# Aronszajn's intermediate Hamiltonians, which keep a few squares of a positive perturbation: 4 electrons in 4 orbitals of oxirene with its C1–O bond stretched to 2.10 Å

Oxirene (C₂H₂O, SMILES C1=CO1, with its heavy atoms numbered from the left), with its C1–O bond stretched from 1.46 to 2.10 Å. Bond lengths in Å: C1–C2 1.34; C2–O 1.28. We keep 4 electrons in 4 localized RHF/6-31G orbitals, and freeze the other 18. Filled in the mean field: 1 = σ(C1–C2), 2 = π(C1–C2). Empty: 3 = sp(C1) + p(C2) − p(O), 4 = σ*(C1–C2). The exchange integrals (pq|pq) listed below are rounded up, to keep the repulsion positive.

H = Σ h_pq E_pq + ½ Σ (pq|rs) (E_pq E_rs − δ_qr E_ps), where E_pq = a†_p↑ a_q↑ + a†_p↓ a_q↓. It is defined by these rounded integrals, in units of 10 millihartree, with h_pq = h_qp and (pq|rs) = (qp|rs) = (rs|pq). Any others are zero.
h11 = −267, h22 = −190, h33 = −139, h44 = −135, h13 = 1, h14 = −12, h23 = 10, h24 = 3, h34 = 2
(11|11) = 75, (11|22) = 51, (11|33) = 48, (11|44) = 67, (22|22) = 52, (22|33) = 39, (22|44) = 48, (33|33) = 51, (33|44) = 49, (44|44) = 66
(12|12) = 7, (13|13) = 3, (14|14) = 15, (23|23) = 9, (24|24) = 4, (34|34) = 4
(11|12) = 2, (11|13) = −1, (11|14) = 1, (11|23) = −1, (11|24) = −3, (11|34) = 2, (22|12) = −3, (22|13) = 2, (22|14) = 6, (22|23) = −8, (22|34) = 1, (33|12) = 1, (33|13) = −1, (33|14) = −6, (33|23) = 6, (33|24) = −3, (33|34) = 1, (44|12) = 3, (44|13) = −1, (44|14) = −1, (44|24) = −2, (44|34) = 1
(12|14) = −2, (12|23) = 3, (12|24) = 1, (12|34) = −3, (13|14) = 1, (13|23) = −1, (13|24) = −1, (13|34) = −2, (14|23) = −8, (14|24) = 3, (23|24) = −2

Proved bounds are rounded outwards, and the gaps between them come from the printed numbers. Means, estimates and other approximate numbers below are rounded one at a time, so a list of them can miss its exact total in the last digit, and one that shows as zero may just be small.

Let E be the lowest energy of 4 electrons in a singlet. The plan is to write H = B + V, where B's spectrum is known and V is positive, and then to keep just enough of V. We use the whole space to decide what to keep. But the proof needs V's action on only a few states, so it also works when there are infinitely many, provided that B has only finitely many levels, and no continuum, below E. Write n1 = E_11, T12 = E_12 + E_21 and so on.

## A trial state

H is small enough to diagonalize numerically, so we use the ground state and its energy to choose a short trial state, allowing up to nine configurations and 30 determinants in all. For an upper bound, mix these configurations, where |2↑↓0⟩ means a†_1↑ a†_1↓ a†_2↑ a†_3↓ acting on the vacuum, and so on:
φ1 = |2200⟩
φ2 = |↑↑↓↓⟩ − |↑↓↑↓⟩ − |↓↑↓↑⟩ + |↓↓↑↑⟩
φ3 = |0202⟩
φ4 = |2020⟩
φ5 = |2↑↓0⟩ − |2↓↑0⟩
φ6 = |20↑↓⟩ − |20↓↑⟩
φ7 = |↑↓02⟩ − |↓↑02⟩
φ8 = |2002⟩
φ9 = |↑02↓⟩ − |↓02↑⟩
The determinant |2200⟩ has the energy −2·267 − 2·190 + 75 + 52 + 4·51 − 2·7 = −597. By the Slater–Condon rules, the lower triangle of ⟨φi|H + 597|φj⟩ is
φ1: 0
φ2: −30, 732
φ3: 15, −26, 249
φ4: 9, −26, 0, 97
φ5: 0, −42, 0, 28, 90
φ6: −4, 2, 0, 12, −8, 258
φ7: −6, −4, 0, 0, 0, 4, 410
φ8: 4, 8, 7, 4, 0, 12, 10, 172
φ9: 0, 60, 0, −42, −30, 4, 0, 4, 474
Take ψ = 200 φ1 + 8 φ2 − 11 φ3 − 20 φ4 + 9 φ5 + 4 φ6 + 3 φ7 − 4 φ8 − 2 φ9. Then ⟨ψ|H + 597|ψ⟩ = −128243 and ⟨ψ|ψ⟩ = 41013, so E ≤ −597 − 128243/41013 ≤ −600.12.

## Choosing the solvable part

Taking V to be the whole repulsion would leave a lowest energy of about −920, which is far too low. So put only the repulsion of the density's fluctuation into V. That is ½ Σ (pq|rs) δE_pq δE_rs, with each δE measured from its mean in φ1, and an exact Cholesky factorization shows that it is a sum of squares. What it leaves of H is
−458 − 65 n1 − 20 n2 + 1.5 n3 + 50.5 n4 − 2.5 T12 + 2.5 T13 + 2.5 T14 − 7 T23 − T24 + 7.5 T34
Squaring a_p ± a_q and its adjoint bounds each ±T_pq by n_p + n_q, by 4 − n_p − n_q, and so by 2. Use the first if φ1 has fewer than two electrons in p and q, the second if it has more, and otherwise 2. Putting those squares into V too leaves
B = −494 − 62.5 n1 − 17.5 n2 − 6 n3 + 43 n4

From here on, measure energies from −597, so that the upper bound from ψ is −3.12. With the occupations written in a row, the lowest of B's 20 singlet levels are
−57 for 2200, −45.5 for 2110, −34 for 2020, −0.5 for 1210, 3.5 for 2101, 11 for 1120
Each square that we keep will have rank one, so adding it to B can lift only one level past a given energy. So a tight bound needs a square for each level of B below E. If no level lies between E and the energy of ψ, that is three squares.

## Keeping one square

Since V = H − B is positive, the Cauchy–Schwarz inequality gives V ≥ V|ψ⟩⟨ψ|V/⟨ψ|V|ψ⟩. More generally, for several states u,
V ≥ Σ V|u_j⟩ (S⁻¹)_jk ⟨u_k|V, with S_jk = ⟨u_j|V|u_k⟩,
because the difference is (1 − R)† V (1 − R), for R = Σ |u_j⟩ (S⁻¹)_jk ⟨u_k|V. Call B plus the right-hand side H′. It acts on each u just as H does, so it is best to start with a good trial state.
For the normalized ψ, V has a mean of about 52.0, and Vψ has a length of about 54.5, with 95% of its weight on 2200 and 2.4% on 0202, leaving out any smaller parts.

The lowest levels of H′ are now about −45.54, −34.15 and −4.47. In its lowest state, the part of V that has been left out has a mean of about 90.22.

## The second square

Let w be the lowest state of H′, normalized, and V′ the part of V that is left out. Adding a state χ to the u raises the energy of w by ⟨χ|V′|w⟩²/⟨χ|V′|χ⟩, but the lowest level can't rise past the present second one. For each new square, we evaluate that formula for every configuration of up to six determinants that the u don't already span. The leading candidates are those in the top three, either by that formula or by their weight in w. Here are the leading candidates out of 20 configurations, with computed values.

|2200⟩: weight 0.004 in w, raises its energy by 3.14, new lowest level −45.08
|2↑↓0⟩ − |2↓↑0⟩: weight 0.996 in w, raises its energy by 90.20, new lowest level −34.79
|2020⟩: weight 0.000 in w, raises its energy by 2.65, new lowest level −45.33

Take χ1 = |2↑↓0⟩ − |2↓↑0⟩. For the normalized χ1, V has a mean of about 90.5, and Vχ1 has a length of about 97.5, with 86% of its weight on 2110, 4.1% on 2020, 2.5% on 1111 and 2.4% on 1021, leaving out any smaller parts.

The lowest levels of H′ are now about −34.79, −4.48 and 0.38. In its lowest state, the part of V that has been left out has a mean of about 120.48.

## The third square

|2200⟩: weight 0.014 in w, raises its energy by 62.14, new lowest level −4.69
|2020⟩: weight 0.927 in w, raises its energy by 120.44, new lowest level −4.48
|↑02↓⟩ − |↓02↑⟩: weight 0.000 in w, raises its energy by 4.30, new lowest level −33.14

Take χ2 = |2020⟩. For the normalized χ2, V has a mean of about 131.0, and Vχ2 has a length of about 138.4, with 90% of its weight on 2020, 4.6% on 1021 and 2.0% on 2110, leaving out any smaller parts.

The lowest levels of H′ are now about −4.48, 0.36 and 3.35. In its lowest state, the part of V that has been left out has a mean of about 15.41.

## The fourth square

|2200⟩: weight 0.782 in w, raises its energy by 0.04, new lowest level −4.47
|2↑0↓⟩ − |2↓0↑⟩: weight 0.015 in w, raises its energy by 0.99, new lowest level −4.39
|↑2↓0⟩ − |↓2↑0⟩: weight 0.180 in w, raises its energy by 13.88, new lowest level −3.67
2|↑↑↓↓⟩ − |↑↓↑↓⟩ − |↑↓↓↑⟩ − |↓↑↑↓⟩ − |↓↑↓↑⟩ + 2|↓↓↑↑⟩: weight 0.001 in w, raises its energy by 0.21, new lowest level −4.41

Take χ3 = |↑2↓0⟩ − |↓2↑0⟩. For the normalized χ3, V has a mean of about 78.5, and Vχ3 has a length of about 80.5, with 95% of its weight on 1210, leaving out any smaller parts.

The lowest levels of H′ are now about −3.67, 3.34 and 10.49. In its lowest state, the part of V that has been left out has a mean of about 2.36.

## The fifth square

|2200⟩: weight 0.948 in w, raises its energy by 0.00, new lowest level −3.67
|2↑0↓⟩ − |2↓0↑⟩: weight 0.022 in w, raises its energy by 1.69, new lowest level −3.52
|↑↓20⟩ − |↓↑20⟩: weight 0.002 in w, raises its energy by 0.19, new lowest level −3.65
|↑↓↑↓⟩ − |↑↓↓↑⟩ − |↓↑↑↓⟩ + |↓↑↓↑⟩: weight 0.005 in w, raises its energy by 0.06, new lowest level −3.65
|0220⟩: weight 0.001 in w, raises its energy by 0.18, new lowest level −3.61

Take χ4 = |2↑0↓⟩ − |2↓0↑⟩. For the normalized χ4, V has a mean of about 75.5, and Vχ4 has a length of about 77.2, with 96% of its weight on 2101, leaving out any smaller parts.

The lowest levels of H′ are now about −3.52, 10.48 and 13.13. In its lowest state, the part of V that has been left out has a mean of about 0.73.

## The sixth square

|2200⟩: weight 0.967 in w, raises its energy by 0.00, new lowest level −3.52
|↑↓20⟩ − |↓↑20⟩: weight 0.002 in w, raises its energy by 0.26, new lowest level −3.50
|↑↓↑↓⟩ − |↑↓↓↑⟩ − |↓↑↑↓⟩ + |↓↑↓↑⟩: weight 0.006 in w, raises its energy by 0.11, new lowest level −3.48
|0220⟩: weight 0.001 in w, raises its energy by 0.18, new lowest level −3.46
|0202⟩: weight 0.003 in w, raises its energy by 0.00, new lowest level −3.52

Take χ5 = |0220⟩. For the normalized χ5, V has a mean of about 124.0, and Vχ5 has a length of about 125.0, with 98% of its weight on 0220, leaving out any smaller parts.

The lowest levels of H′ are now about −3.46, 10.48 and 13.13. In its lowest state, the part of V that has been left out has a mean of about 0.55.
The lowest level is now within about 12% of the upper bound, which is our rule for stopping.

## Proving the bound

Completing squares in two different orders shows that the number of levels of H′ below L is the number of levels of B below L, less the number of negative eigenvalues of the Weinstein–Aronszajn matrix
W_jk = S_jk + ⟨u_j|V (B − L)⁻¹ V|u_k⟩.
Take L = −3.47, which has three levels of B below it. With the states as written, and not normalized, the lower triangle of W is about
ψ: 56261
χ1: −404.19, −199.16
χ2: −421.74, −135.22, −411.30
χ3: 14368, −106.84, −145.58, 4318.6
χ4: −3113.4, 72.689, 1.7508, 76.121, 1797.6
χ5: 1167.9, −8.4652, −11.628, 58.415, 0.014711, 383.32
Gaussian elimination in exact arithmetic, on the unrounded matrix, gives pivots of about 56261, −202, −320, 653, 472 and −45, of which three are negative. So H′ has no level below L, and E ≥ −597 − 3.47 = −600.47.

## Result

So −600.47 ≤ E ≤ −600.12 is proved for this Hamiltonian. The window is 0.35 wide (about 3.5 millihartree), against the 3.12 by which the upper bound lies below the mean-field determinant. Diagonalizing in floating point gives E ≈ −600.31, which isn't part of the proof.